A moment hierarchy for spins 7/2 on a rhombicuboctahedron

All 24 sites have spin s = 7/2. H = Σ J Sᵢ·Sⱼ over 48 bonds:
J = 1 on the path 1–2–…–24, 1–3, 1–5, 1–17, 2–10, 2–16, 3–9, 4–6, 4–8, 5–23, 6–22, 7–12, 7–21, 8–12, 9–11, 10–15, 11–14, 13–20, 13–21, 14–19, 15–19, 16–18, 17–23, 18–24, 20–24, 22–24
It has 4.7×10²¹ states and 48 site symmetries. Enclose its ground-state energy E₀.

Bounds are rounded outwards (lower ones down, upper ones up). Gaps and percentages come from the printed bounds.

Luttinger–Tisza. The matrix J has det(x − J) = x⁴(x + 3)²(x + 1)⁶(x − 1)²(x − 3)³(x − 4)(x² + x − 4)³. Its lowest eigenvalue is −3 (2-fold), so J + μ ⪰ 0 for μ = 3. Then H + ½Σ μSᵢ² is a sum of squares, and E₀ ≥ −½Σ μ s(s+1) = −½(24×3×15.75) ≥ −567.00. With s² instead, unentangled states have ⟨H⟩ ≥ −441.00.

Or split H into solvable pieces and their symmetry images, and add up the minima. S(A) sums the spins on the sites A:
  S(1,23)·S(5,17) ≥ −7×(7 + 1) = −56 [6 images]
  0.5 S(1,2,3)² ≥ 0.5×(1/2)×(3/2) = 0.375 [8 images]
Subtract the squares' s(s+1) terms, 12×15.75 = 189. So E₀ ≥ −6×56 + 8×0.375 − 189 = −522. Luttinger–Tisza's optimum would make S(1,23)·S(5,17) ≈ −63.0, below its minimum.

Matrix-product states of spin 0 keeping 10, 30, 100 and 300 multiplets (280 s) certify E₀ ≤ −413.03, −456.45, −467.36 and −471.64. From below, minimize ⟨H⟩ over moments that obey ⟨O†O⟩ ≥ 0 for O in a growing span of operators, and two commutator conditions that any ground state meets. Quadratics are Sᵢ·Sⱼ, Sᵢ×Sⱼ and the symmetric traceless tensors SᵢᵃSⱼᵇ (also with i = j). Gaps are relative to the best trial energy, −471.64:
  the identity and the 24 spins, which is Luttinger–Tisza with the best μ (11 moments, <0.1 s): E₀ ≥ −567.00, gap 20%
  + quadratics on the 48 bonds (138 moments, 0.2 s): E₀ ≥ −480.18, gap 1.8%
  + quadratics on 132 pairs within distance 2 (542 moments, 1 s): E₀ ≥ −479.71, gap 1.7%
  + quadratics on all 276 pairs (899 moments, 7 s): E₀ ≥ −478.59, gap 1.5%
  + ⟨[H, Sᵢ·Sⱼ×Sₖ]⟩ = 0 (899 moments, 6 s): no gain at this precision
  + ⟨[O†, [H, O]]⟩ ≥ 0 (899 moments, 18 s): E₀ ≥ −477.76, gap 1.3%
  + Sᵢ(Sⱼ·Sₖ) and Sᵢ·Sⱼ×Sₖ on connected sites (3723 moments, 70 s): E₀ ≥ −474.48, gap 0.60%
So −19.770 ≤ E₀/24 ≤ −19.651. Entanglement gains at least −441 + 471.64 = 30.64, and the enclosure's width, 2.84, is 9.3% of that.

The quadratics gain 88.41 in reaching −478.59. That bound falls to −485.25 (8% of the gain lost) without Sᵢ·Sⱼ, falls to −549.13 (80% of the gain lost) without Sᵢ×Sⱼ and barely changes without the tensors.

Uncertified mean ⟨Sᵢ·Sⱼ⟩ in the last relaxation (trial state in brackets), for 240 of the 276 pairs:
  distance 1: −6.57 (−6.60) on 24 pairs like 1–2, −13.20 (−13.05) on 24 pairs like 1–5
  distance 2: 6.04 (6.04) on 24 pairs like 1–4, 5.77 (5.81) on 48 pairs like 1–6, 11.97 (11.93) on 12 pairs like 1–23
  distance 3: −5.58 (−5.68) on 24 pairs like 1–7, −5.78 (−5.85) on 48 pairs like 1–8
  distance 4: 11.05 (11.24) on 24 pairs like 1–12
  distance 5: −11.07 (−11.29) on 12 pairs like 1–13
The pieces' gap of 11% arises as the trial state's unrounded correlations give S(1,23)·S(5,17) ≈ −52.2 against −56 and 0.5 S(1,2,3)² ≈ 3.8 against 0.375.

With ⟨H⟩ at most the trial energy, quadratics and commutators certify that in any ground state ⟨Sᵢ·Sⱼ⟩, averaged over the 24 pairs like 1–2, is in [−6.83, −6.27], out of [−15.75, 12.25]. Likewise S(S+1) ≤ 41.7, so the total spin is at most 5.